Order of two Bloch levels at X in a face-centred cubic lattice with space group Fm3̄c

A particle in the infinite continuum has H = −∇² + V, with

V = 10 C₁ − 10 C₂
C₁ = cos 4x cos 2y cos 2z + cyclic
C₂ = cos 5x cos 3y cos z − cos 5x cos y cos 3z + cyclic

Lengths are in units of a/2π and energies of (2πħ/a)²/2m, for a cube of side a. Reciprocal vectors G = (h, j, l) have integer entries that are all even or all odd, and |G|² = h² + j² + l².

At Bloch vector k = (1, 0, 0), sector A is even under (x, y, z) → (−x, y, z), (x, z, y + π) and (x, −y, z). Sector B is even under (x, y, −z), and odd under (−x, y, z) and (x + π, −z, −y). Bound their lowest levels, E_A and E_B, and Δ = E_B − E_A. “+ cyclic” adds the two images, under x → y → z → x, of all the terms before it in its sum.

Bounds are rounded outwards (lower ones down, upper ones up), and each term in a sum's upper bound is rounded up. Percentages, and bounds on Δ for this V, come from the printed numbers.

Term by term V ≥ −(10×3 + 10×6) = −90, and subdividing the cell proves V ≥ v = −28.8.

Sector A has symmetrized waves of kinetic energy 1, 5, 9, …, of which eleven are needed.

function | kinetic energy t | mean square
f₁ = cos x | 1 | 1/2
f₂ = cos 3x cos 2y cos 2z | 17 | 1/8
f₃ = cos x cos 4y cos 2z + cos x cos 2y cos 4z | 21 | 1/4
f₄ = cos 4x cos 3y cos z − cos 4x cos y cos 3z | 26 | 1/4
f₅ = cos 3x cos 4y cos 2z + cos 3x cos 2y cos 4z | 29 | 1/4
f₆ = cos 2x cos 5y cos z − cos 2x cos y cos 5z | 30 | 1/4
f₇ = cos 5x cos 2y cos 2z | 33 | 1/8
f₈ = cos 5y cos 3z − cos 3y cos 5z | 34 | 1/2
f₉ = cos 2x cos 5y cos 3z − cos 2x cos 3y cos 5z | 38 | 1/4
f₁₀ = cos 4x cos 5y cos z − cos 4x cos y cos 5z | 42 | 1/4
f₁₁ = cos 6x cos 3y cos z − cos 6x cos y cos 3z | 46 | 1/4

C₁f₁ = (1/2) f₂ + (1/2) f₃ + (1/2) f₅ + (1/2) f₇
C₂f₁ = (1/2) f₄ − (1/2) f₆ + (1/2) f₈ + (1/2) f₉ − (1/2) f₁₀ + (1/2) f₁₁
Vf₁ = 5 f₂ + 5 f₃ − 5 f₄ + 5 f₅ + 5 f₆ + 5 f₇ − 5 f₈ − 5 f₉ + 5 f₁₀ − 5 f₁₁

So f₁ has energy θ = 1, and squared couplings (after normalization) w₂ = 5²/4 = 6.25, w₃ = 5²/2 = 12.5, w₄ = 5²/2 = 12.5, w₅ = 5²/2 = 12.5, w₆ = 5²/2 = 12.5, w₇ = 5²/4 = 6.25, w₈ = 5² = 25, w₉ = 5²/2 = 12.5, w₁₀ = 5²/2 = 12.5 and w₁₁ = 5²/2 = 12.5. W = V − v is nonnegative with mean 28.8 in f₁, so Cauchy–Schwarz gives W ≥ |Wf₁⟩⟨Wf₁|/⟨f₁, Wf₁⟩ (Aronszajn). This rank-one term lifts the lowest level of −∇² + v from −27.8 to at least E, for any E between that and the next level, −23.8, at which Σ w/(t + v − E) ≤ 28.8²/(E + 27.8) − 28.8. At E = −23.81 the left side is 6.25/12.01 + 12.5/16.01 + 12.5/21.01 + 12.5/24.01 + 12.5/25.01 + 6.25/28.01 + 25/29.01 + 12.5/33.01 + 12.5/37.01 + 12.5/41.01 ≤ 0.521 + 0.781 + 0.595 + 0.521 + 0.500 + 0.224 + 0.862 + 0.379 + 0.338 + 0.305 = 5.026 and the right is at least 179.079, so E_A ≥ −23.81. V averages 0 in f₈, so f₁ + u f₈ has energy (1 − 10 u + 34 u²)/(1 + u²), and u = 0.15 gives E_A ≤ 0.26.

Sector B starts at t = 1, 5, 9, …, of which ten are needed.

function | t | mean square
g₁ = sin x | 1 | 1/2
g₂ = sin 3x cos 2y cos 2z | 17 | 1/8
g₃ = sin x cos 4y cos 2z + sin x cos 2y cos 4z | 21 | 1/4
g₄ = sin 4x cos 3y cos z − sin 4x cos y cos 3z | 26 | 1/4
g₅ = sin 3x cos 4y cos 2z + sin 3x cos 2y cos 4z | 29 | 1/4
g₆ = sin 2x cos 5y cos z − sin 2x cos y cos 5z | 30 | 1/4
g₇ = sin 5x cos 2y cos 2z | 33 | 1/8
g₈ = sin 2x cos 5y cos 3z − sin 2x cos 3y cos 5z | 38 | 1/4
g₉ = sin 4x cos 5y cos z − sin 4x cos y cos 5z | 42 | 1/4
g₁₀ = sin 6x cos 3y cos z − sin 6x cos y cos 3z | 46 | 1/4

C₁g₁ = −(1/2) g₂ − (1/2) g₃ + (1/2) g₅ + (1/2) g₇
C₂g₁ = −(1/2) g₄ + (1/2) g₆ + (1/2) g₈ − (1/2) g₉ + (1/2) g₁₀
Vg₁ = −5 g₂ − 5 g₃ + 5 g₄ + 5 g₅ − 5 g₆ + 5 g₇ − 5 g₈ + 5 g₉ − 5 g₁₀

Here θ = 1, and w₂ = 5²/4 = 6.25, w₃ = 5²/2 = 12.5, w₄ = 5²/2 = 12.5, w₅ = 5²/2 = 12.5, w₆ = 5²/2 = 12.5, w₇ = 5²/4 = 6.25, w₈ = 5²/2 = 12.5, w₉ = 5²/2 = 12.5 and w₁₀ = 5²/2 = 12.5. Now W has mean 28.8, and E = −23.81 lies between −27.8 and −23.8. The sum is 6.25/12.01 + 12.5/16.01 + 12.5/21.01 + 12.5/24.01 + 12.5/25.01 + 6.25/28.01 + 12.5/33.01 + 12.5/37.01 + 12.5/41.01 ≤ 0.521 + 0.781 + 0.595 + 0.521 + 0.500 + 0.224 + 0.379 + 0.338 + 0.305 = 4.164, against 28.8²/3.99 − 28.8 ≥ 179.079, so E_B ≥ −23.81. V averages 0 in g₃, so g₁ + u g₃ has energy (1 − 5 u + 10.5 u²)/(1 + 0.5 u²), and u = 0.24 gives E_B ≤ 0.40.

So far −24.07 ≤ Δ ≤ 24.21, which leaves the order open. Now let P project on a sector's n functions of least kinetic energy, listed above or not. Ritz's upper bound ignores the rest. Schur's lower bound keeps the couplings to them, but lowers V to −28.8 among them. Aronszajn's lowers W = V + 28.8 ≥ 0 to WP(PWP)⁻¹PW, and also bounds the second level, which Temple's inequality needs.

sector | n | Ritz (upper) | Schur | Aronszajn | Temple | (upper − best lower)/splitting | time
A | 1 | 1.00 | −23.81 | −23.81 | no bound | 3895% | 4 ms
A | 4 | 1.00 | −19.09 | −18.81 | no bound | 3110% | 5 ms
A | 9 | 0.56 | −11.56 | −9.62 | no bound | 1598% | 5 ms
A | 20 | −1.73 | −4.70 | −4.18 | −38.11 | 385% | 7 ms
A | 46 | −2.81 | −3.03 | −3.01 | −6.20 | 31% | 13 ms
A | 102 | −2.933 | −2.955 | −2.954 | −3.496 | 3.3% | 34 ms
A | 228 | −2.94983 | −2.95003 | −2.95002 | −2.95998 | 0.030% | 0.1 s
A | 312 | −2.949979 | −2.950003 | −2.950003 | −2.951490 | 0.0038% | 0.3 s
B | 1 | 1.00 | −23.81 | −23.81 | no bound | 3895% | 4 ms
B | 4 | 1.00 | −16.46 | −15.91 | no bound | 2655% | 5 ms
B | 9 | 0.02 | −9.09 | −7.02 | no bound | 1105% | 7 ms
B | 22 | −1.54 | −3.47 | −3.15 | −25.29 | 253% | 11 ms
B | 49 | −2.22 | −2.36 | −2.35 | −5.33 | 20% | 15 ms
B | 109 | −2.3077 | −2.3142 | −2.3140 | −2.5912 | 0.99% | 47 ms
B | 242 | −2.312934 | −2.313019 | −2.313017 | −2.319586 | 0.013% | 0.2 s

Hence 0.636962 ≤ Δ ≤ 0.637069, and A is lower. The table's percentages take the splitting as 0.6370155.

First-order perturbation theory gives Δ = 0, missing the splitting. Second order gives 1 − 6.25/16 − 12.5/20 − 12.5/25 − 12.5/28 − 12.5/29 − 6.25/32 − 25/33 − 12.5/37 − 12.5/41 − 12.5/45 ≈ −3.266 for A, which is provably too low, by about 50% of |Δ|. For B it gives 1 − 6.25/16 − 12.5/20 − 12.5/25 − 12.5/28 − 12.5/29 − 6.25/32 − 12.5/37 − 12.5/41 − 12.5/45 ≈ −2.509, which is provably too low, by about 31% of |Δ|.

With λV in place of V, the two unrounded second-order sums predict Δ ≈ 0.75758 λ².

λ | predicted | certified Δ
−1 | 0.758 | [0.310, 0.312]
0.25 | 0.0473 | [0.0505, 0.0506]
0.5 | 0.189 | [0.206, 0.207]
1 | 0.758 | [0.636, 0.638]
2 | 3.03 | [0.414, 0.418]
4 | 12.1 | [0.00, 0.12]